Sturmian bounds for H₉⁸⁺ as a piece of the square lattice

Nuclei 1–9, each of charge 1, are fixed in the xy plane at (0,0), (1,0), (1,2), (2,0), (2,1), (2,2), (3,0), (3,2) and (4,2). An electron in ℝ³, at distances r₁, …, r₉ from them, has H = −½Δ − 1/r₁ − … − 1/r₉ in atomic units. We enclose its ground energy E.

Bounds are rounded outwards (lower ones down, upper ones up), and the ratios Mv/v up for E's lower bound and down for its upper one. Gaps and percentages of −E come from the printed bounds.

The point group C₂h makes the sites within {1,9}, {2,8}, {3,7} and {4,6} equivalent. The table gives the distances Rᵢⱼ, the potential of the other charges Zⱼ, and ⟨H⟩ (rounded up) in each nucleus's own 1s orbital. Distances, overlaps and matrices are shown rounded, but used unrounded.
site | to 1,9 | to 2,8 | to 3,7 | to 4,6 | to 5 | Σ Zⱼ/Rᵢⱼ | 1s energy
1 | 4.47 | 1, 3.61 | 2.24, 3 | 2, 2.83 | 2.24 | 3.58 | −3.74
2 | 1, 3.61 | 2.83 | 2 (×2) | 1, 2.24 | 1.41 | 4.79 | −4.56
3 | 2.24, 3 | 2 (×2) | 2.83 | 1, 2.24 | 1.41 | 4.29 | −4.32
4 | 2, 2.83 | 1, 2.24 | 1, 2.24 | 2 | 1 | 5.25 | −4.84
5 | 2.24 (×2) | 1.41 (×2) | 1.41 (×2) | 1 (×2) | – | 5.72 | −5.24
Site 5 gives E ≤ −5.24, and merging all 9 units of charge gives E ≥ −40.5.

In the inner product of −½Δ + k²/2, k/rᵢ = Σₙ Pᵢₙ/n, where Pᵢₙ projects on the n² Sturmians of shell n about site i (hydrogen orbitals, all with exponent k). So H ≥ −k²/2 exactly when K = Σ ZᵢPᵢₙ/n is at most k (Birman–Schwinger). Past shell N, replacing 1/n by 1/(N+1) raises K and gives a lower bound on E, while replacing it by 0 gives an upper bound. As Σₙ Pᵢₙ = 1, either leaves a finite matrix.

For N = 1, K ≤ 4.5 + ½Σ ZᵢPᵢ₁, and that sum's nonzero eigenvalues are those of Mᵢⱼ = S(Rᵢⱼ)Zⱼ, with the overlap S(R) = (1+kR)e^(−kR). For a positive v, the top one lies between the least and greatest (Mv)ᵢ/vᵢ (Collatz–Wielandt). At k = 5.1, S(1) = 0.037, S(1.41) = 0.0061 and the rest are under 0.0005. Here are M, with its columns summed over equivalent sites, and a v:
M | 1,9 | 2,8 | 3,7 | 4,6 | 5 | v | Mv/v
1 | 1.000 | 0.037 | <0.001 | <0.001 | <0.001 | 1 | 1.038
2 | 0.037 | 1.000 | 0.001 | 0.037 | 0.006 | 1 | 1.082
3 | <0.001 | 0.001 | 1.000 | 0.037 | 0.006 | 1 | 1.045
4 | <0.001 | 0.037 | 0.037 | 1.000 | 0.037 | 1 | 1.113
5 | <0.001 | 0.012 | 0.012 | 0.074 | 1 | 1 | 1.099
So K ≤ 4.5 + 1.113/2 ≤ 5.1, and E ≥ −13.005.
For the upper bound, K ≥ Σ ZᵢPᵢ₁. At k = 2.1, S(1) = 0.380, S(1.41) = 0.204, S(2) = 0.078, S(2.24) = 0.052, S(2.83) = 0.018, S(3) = 0.013, S(3.61) = 0.0044 and S(4.47) = 0.00087. Here are M, with its columns summed over equivalent sites, and a v:
M | 1,9 | 2,8 | 3,7 | 4,6 | 5 | v | Mv/v
1 | 1.001 | 0.384 | 0.065 | 0.096 | 0.052 | 2 | 2.263
2 | 0.384 | 1.018 | 0.156 | 0.432 | 0.204 | 4 | 2.172
3 | 0.065 | 0.156 | 1.018 | 0.432 | 0.204 | 3 | 2.396
4 | 0.096 | 0.432 | 0.432 | 1.078 | 0.380 | 5 | 2.176
5 | 0.104 | 0.407 | 0.407 | 0.759 | 1 | 6 | 2.142
So K reaches 2.142 ≥ 2.1, and E ≤ −2.205.

More shells, with k tuned, give these bounds in interval arithmetic. Only functions invariant under C₂h are needed, as the ground state is positive.
N | functions | tail 9/(N+1) | lower | upper | gap/(−E) | time
1 | 5 | 9/2 | −12.8 | −2.3 | 175% | 50 ms
2 | 18 | 3 | −7.66 | −3.57 | 68% | 50 ms
3 | 46 | 9/4 | −6.45 | −4.64 | 30% | 40 ms
4 | 90 | 9/5 | −6.13 | −5.35 | 13% | 50 ms
6 | 252 | 9/7 | −6.02 | −5.89 | 2.2% | 0.1 s
8 | 540 | 1 | −5.997 | −5.969 | 0.47% | 0.4 s
12 | 1638 | 9/13 | −5.9905 | −5.9834 | 0.12% | 4.0 s
From N = 8 to 12 the gap falls like N^−3.4. The upper bound passes site 5's −5.24 by N = 4. An uncertified Ritz calculation in 387 Gaussians gives −5.9878.

A cut only misprices the weight beyond it. Here, uncertified, are the N = 12 trial state's weights ⟨Pᵢₙ⟩ in percent, the Gaussians' ⟨1/rᵢ⟩ = −∂E/∂Zᵢ, and the same derivative of the N = 2 lower bound.
site | n=1 | 2 | 3 | 4 | 5 | 6 | 7 | n>7 | ⟨1/rᵢ⟩ | at N=2
1 | 0.4 | 2.7 | 10.1 | 22.5 | 29.6 | 21.2 | 7.9 | 5.6 | 0.458 | 1.09
2 | 6.6 | 17.9 | 30.0 | 26.8 | 12.5 | 3.6 | 1.1 | 1.5 | 0.746 | 1.31
3 | 4.6 | 16.7 | 31.9 | 29.2 | 12.4 | 2.9 | 0.9 | 1.4 | 0.713 | 1.24
4 | 17.9 | 30.6 | 27.9 | 15.4 | 5.7 | 1.3 | 0.4 | 0.8 | 1.00 | 1.65
5 | 41.5 | 39.1 | 16.1 | 2.1 | 0.7 | 0.1 | 0.1 | 0.3 | 1.41 | 1.87
So ⟨−½Δ⟩ ≈ −5.988 + 2×0.458 + 2×0.746 + 2×0.713 + 2×1.00 + 1.41 ≈ 1.3. Cutting only some sites from 8 shells to 2 drops the lower bound from −5.997 to −6.567 for {1,9} (9.5% of −E), −6.234 for {3,7} (4.0%), −6.231 for {2,8} (3.9%), −6.119 for {4,6} (2.0%) and −6.007 for {5} (0.17%).

Multiplying every length by t, at N = 8, with the nuclear repulsion U ≥ 20.76/t:
t | E | gap/(−E) | E + U at least
0.25 | [−16.119, −16.107] | 0.075% | 66.9
0.5 | [−10.133, −10.117] | 0.16% | 31.3
0.75 | [−7.497, −7.476] | 0.28% | 20.1
1 | [−5.997, −5.969] | 0.47% | 14.7
1.25 | [−5.023, −4.985] | 0.76% | 11.5
1.5 | [−4.338, −4.288] | 1.2% | 9.50
2 | [−3.441, −3.348] | 2.8% | 6.93
E rises with t (Lieb–Simon), so each row's lower bound holds out to the next, starting from −40.5 at t = 0. That keeps E + U above hydrogen's −0.5 for all t ≤ 2.